A Delsarte–Yudin test of the axes through an eigenspace embedding of the Johnson graph J(10, 3) as a ground state of 1/(r² + 1)² on ℝP⁷⁴

N = 120 undirected axes in ℝ⁷⁵ act as classical particles. Two at an angle θ have the distance r = sin θ. The energy E sums 1/(r² + 1)² over all 7140 pairs, and E₀ is its minimum. The candidate is the axes through the vertices of the Johnson graph J(10, 3), which is distance-regular with intersection array {21, 12, 5; 1, 4, 9}, projected on the eigenspace −3 of its adjacency matrix and normalized.

Bounds are rounded outwards (lower ones down, upper ones up). Unlike other decimals, differences from a bound (also as percentages) use its printed value.

A vertex has 21, 63, 35 others at graph distances 1, 2, 3. The eigenvalue equation for the inner products t_i at distance i reads 21t₁ = −3, 1 + 8t₁ + 12t₂ = −3t₁, 4t₁ + 12t₂ + 5t₃ = −3t₂, so they are −1/7, 1/21, −1/35. Their squares sum to 8/5 over all vertices, which confirms the dimension 120/(8/5) = 75. For axes these inner products are squared.

With t = cos²θ, a pair has f(t) = 1/(2 − t)². The zonal polynomials of ℝP⁷⁴ are P₁ = (75t − 1)/74, P₂ = (6083t² − 462t + 3)/5624, P₃ = (177039t³ − 31995t² + 1185t − 5)/146224, P₄ = (3314439t⁴ − 1066716t³ + 94122t² − 2268t + 7)/2339584, P₅ = (331402981t⁵ − 163880595t⁴ + 25778970t³ − 1481550t² + 26145t − 63)/191845888, … Decimals are calculated from unrounded values, and then rounded.
t | partners n | f | P₁ | P₂ | P₃ | P₄ | P₅
1/1225 | 35 | 0.250204207 | −23/1813 | 0.00046709 | −2.7724×10⁻⁵ | 2.2272×10⁻⁶ | −2.2221×10⁻⁷
1/441 | 63 | 194481/776161 | −61/5439 | 6889/19531449 | −1.6929×10⁻⁵ | 9.9537×10⁻⁷ | −5.7525×10⁻⁸
1/49 | 21 | 2401/9409 | 13/1813 | −167/241129 | 5.0353×10⁻⁵ | −3.6658×10⁻⁶ | 2.3654×10⁻⁷
So E/N = ½ Σ n f = 14.9508639. The candidate's structure factors S_k = 1 + Σ n P_k are S₁ = 0, S₂ = 1.0240, S₃ = 0.99902, S₄ = 1.0001, S₅ = 0.99999, so it's a 1-design. Any configuration's S_k are sums of squares, and for h = Σ c_k P_k,
2E/N = 120c₀ − h(1) + Σ n (f − h) + Σ_(k≥1) c_k S_k.
A bound needs h ≤ f and c₁, c₂, … ≥ 0.

Interpolating f at its own 1/1225, 1/1225, 1/441, 1/441, 1/49, 1/49 gives Newton coefficients 0.250204207, 0.250306373, 0.187988377, 0.125483026, 0.0793864418, 0.0481839485, and h = 0.253435083 + 0.261650541 P₁ + 0.196615864 P₂ + 0.127243062 P₃ + 0.0719521856 P₄ + 0.0278932083 P₅. It proves E₀/N ≥ 14.7367, and misses the candidate by (c₂S₂ + c₃S₃ + c₄S₄ + c₅S₅)/2 ≈ 0.214.

With S₁ = 0 the 119 partners have the mean t = 3/595, so Jensen's inequality suggests a tangent nearby. At t = 1/198, f = 39204/156025 and f′ = 0.251903545, so the tangent is h = 0.253353899 + 0.248544831 P₁. The slack f − h = (39204/61629875)(t − 1/198)²(1187 − 396t)/(2 − t)² is nonnegative on [0, 1). Hence E₀/N ≥ (120c₀ − h(1))/2 ≈ (120 × 0.253353899 − 0.50189873)/2, and
14.950284 ≤ E₀/N ≤ 14.950864.

These bounds differ by 0.000580, which is 0.45% of the 0.129 saved over random positions. Of the slack, 10.2% comes from t = 1/1225, 8.0% from t = 1/441 and 81.8% from t = 1/49.